Stark shift of singlet FPbCl at 15 kV/cm

Treat singlet FPbCl as a rigid rotor with principal axes a, b and c, ignoring nuclear spin. Its calculated dipole (B3LYP/def2-TZVPPD) is 2.44 D along the a axis and 4.19 D along the b axis. With no angular momentum about the field, a state is a function of the field's direction n = (x, y, z) in the frame (a, b, c). In GHz, with its rounded rotational constants, a coupling of 0.5034 per D·kV/cm and L = −i n×∇ on the unit sphere,

H = 7.38 L_x² + 2.57 L_y² + 1.91 L_z² − 18.4x − 31.6y.

Bound its lowest eigenvalue E, and how well 15 kV/cm orients the dipole. All claims are about this model, not about experiment.

Bounds, including derived ones and any figure marked "at least", are rounded outwards (lower ones down, upper ones up), and the field term's minimum is rounded down. Gaps and percentages come from the printed bounds.

The field term alone gives E ≥ −36.5667. To use the kinetic energy, take Barta's bound E ≥ min Hψ/ψ with ψ = exp(k·n). The linear part of this local energy is (4.48k_x − 18.4)x + (9.29k_y − 31.6)y, when k_z = 0, and the rest is −7.38(n×k)_x² − 2.57(n×k)_y² − 1.91(n×k)_z². Cancelling the linear part, with k ≈ (4.11, 3.4, 0), proves E ≥ −129, worse than before. The better choice k = (1, 1.3, 0) has

Hψ/ψ ≈ −13.92x − 19.523y − 3.228x² + 4.966xy − 1.91y² − 15.042z².

Add 15.05(x² + y² + z² − 1), which is zero, and complete the squares:

11.82(x + 0.21y − 0.5887)² + 12.62(y − 0.6577)² + 0.0078z² − 24.607.

Done in exact fractions, this gives E ≥ −24.61.

From above, k = (1.4, 1.7, 0) has |⟨n⟩| = coth 2|k| − 1/(2|k|) = 0.773260, with |k| = 2.20227, and energy (0.773260/2.20227)(2.24·1.4² + 4.645·1.7² − 18.4·1.4 − 31.6·1.7). Hence E ≤ −21.65.

For a convergent ladder, keep the spherical harmonics up to J, and within the rest replace the field term by its minimum, about −36.5667. That lowers H and leaves only shell J + 1 coupled; higher shells lie above 1.91(J + 2)(J + 3) − 36.5667. At J = 0 the coupled levels solve E = −18.4²/[3(−32.09 − E)] − 31.6²/[3(−27.28 − E)], the rest of shell 1 lies at −26.62, and the bound is the least of all these.

J | lower | Ritz (upper) | gap/|E| | time
0 | −41 | 0 | 187% | 5 ms
1 | −32 | −17 | 68% | 6 ms
2 | −23.4 | −21.2 | 10% | 5 ms
3 | −21.96 | −21.84 | 0.55% | 5 ms
4 | −21.9001 | −21.8958 | 0.020% | 7 ms
5 | −21.89846 | −21.89834 | 0.00055% | 8 ms
6 | −21.898418 | −21.898415 | 1.4×10⁻⁵% | 10 ms

So the exponentials miss E by 12% from below and 1.1% from above, and the ladder passes them at J = 2 and J = 3. Second-order perturbation theory, −(18.4²/4.48 + 31.6²/9.29)/3 = −61.0, is too low by at least 39. Harmonic libration about the field, with quanta 11.82 and 21.23, gives half their sum less 36.5667, or −20.04, too high by at least 1.8. Taken alone, the dipole along a gives [−10.489, −10.488] and the dipole along b gives [−17.169, −17.168]; their sum is too low by at least 5.7.

E is concave in the field, and its slope against the relative field is −√(18.4² + 31.6²)⟨cos⟩, for the angle between dipole and field. At 14.85 and 15.15 kV/cm it is at least −21.6166 and −22.18067, against at most −21.89841 midway. So (−21.6166 + 21.89841)/0.01 ≤ √(18.4² + 31.6²)⟨cos⟩ ≤ (−21.89841 + 22.18067)/0.01, and for singlet FPbCl ⟨cos⟩ lies in [0.7706, 0.7720]. The last Ritz state has ⟨n⟩ = (0.471, 0.618, 0), uncertified, for a dipole along (0.503, 0.864, 0). The next eigenvalue of this H, 4.48 above E without a field, lies in [−9.710622, −9.710573] by the last row's matrices, which is 12.1877 to 12.1879 above it.

Gaps and ratios use the printed bounds unless stated. Intermediate decimals and uncertified values are each rounded from full precision. The comparisons with E use the table's best bounds, which are tighter than the worked exponentials'.